Three bosons in a double well, in one dimension

Three bosons (ħ = m = 1) move in the continuum on the whole line, in the potential v(x) = −4.5/cosh²(x + 1.25) − 4/cosh²(x − 1.25). They have the Rydberg-dressed repulsion w(r) = 0.5/[1 + r⁶]. E is the lowest level, and E′ the second level.

Bounds, including those on v and orbital energies, are rounded outwards (lower ones down, upper ones up). Gaps come from the printed numbers.

Cutting the line at ±5 with Neumann conditions can only lower E, and v ≥ −0.011 outside. With one, two or three particles out there, their repulsion dropped and the rest bounded as below, the energy is at least −6.593 − 0.011 = −6.604, −3.442 − 2 × 0.011 = −3.464 or −3 × 0.011 = −0.033. So a lower bound for |x| < 5 holds on the whole line, up to −6.604.

Inside the cuts, orbitals 1 to 3 have energies of at least −3.442, −2.994, −1.628. Dropping w gives E ≥ −3 × 3.442 = −10.326.

A preliminary trial state gives E ≤ −9.55. Bazley's inequality w ≥ P[P(w + c)⁻¹P]⁻¹P − c holds for any projection P and shift c > 0. If P keeps the orbital products with energy under the cutoff −9.55 + 3c, all others stay at or above −9.55, and a finite matrix gives the bound. Projected singly, the pairs in the orbitals (1,1,1), even or odd under exchange, would trade means for harmonic means:
pair | number | ⟨w⟩ | 1/⟨1/(w + 0.3)⟩ − 0.3
(1,1) even | 3 | 0.354 | 0.276
First order is about −10.326 + 3 × 0.354 ≈ −9.264. The cutoff −8.65 keeps four states and gives −9.619. The best trial state's main configurations in the first eight orbitals have these uncertified weights.
orbitals | energy | in that matrix's lowest state | in the best trial state
(1,1,1) | −3 × 3.442 = −10.326 | 0.5662 | 0.5323
(1,1,2) | −2 × 3.442 − 2.994 = −9.878 | 0.4246 | 0.4533
(1,2,2) | −3.442 − 2 × 2.994 = −9.430 | 0.0085 | 0.0074
(1,1,3) | −2 × 3.442 − 1.628 = −8.512 | left out | 0.0038
(2,2,2) | −3 × 2.994 = −8.982 | 0.0007 | 0.0010
(1,3,3) | −3.442 − 2 × 1.628 = −6.698 | left out | 0.0007
(1,2,3) | −3.442 − 2.994 − 1.628 = −8.064 | left out | 0.0005
all others | – | under 0.0005 | 0.0010

Rayleigh–Ritz with walls at ±5 gives upper bounds, and gaps are relative to w's effect, 0.769.
c | cutoff | Neumann states | lower | upper | gap | time
0.3 | −8.65 | 4 | −9.619 | −9.541 | 10% | 30 ms
1 | −6.55 | 14 | −9.566 | −9.554 | 1.6% | 40 ms
2 | −3.55 | 49 | −9.5586 | −9.5569 | 0.22% | 40 ms
3 | −0.55 | 131 | −9.55789 | −9.55712 | 0.10% | 50 ms
5 | 5.45 | 385 | −9.55753 | −9.55717 | 0.047% | 0.11 s
10 | 20.45 | 1287 | −9.557279 | −9.557249 | 0.0039% | 0.92 s
With fewer states, Neumann cuts at ±2 give −10.394 inside and −9.848 outside, and walls there give −8.668. Neumann cuts at ±3 give −9.579 inside and −7.121 outside, and walls there give −9.537. Altogether −9.557279 ≤ E ≤ −9.557249.

The same method encloses the other states.
state | bound without w (inside the cuts) | main orbitals and weight | lower | upper | minus E
second level | −9.878 | (1,1,2), 43% | −9.040156 | −9.040114 | [0.517093, 0.517165]
third level | −9.430 | (1,2,2), 70% | −8.839188 | −8.839142 | [0.718061, 0.718137]

Other repulsions give:
w | E | E′ − E
0.05/[1 + r⁶] | [−10.22200, −10.22199] | [0.41206, 0.41208]
0.125/[1 + r⁶] | [−10.07679, −10.07676] | [0.37508, 0.37514]
0.25/[1 + r⁶] | [−9.86908, −9.86901] | [0.37333, 0.37353]
0.75/[1 + r⁶] | [−9.30479, −9.30407] | [0.58532, 0.58677]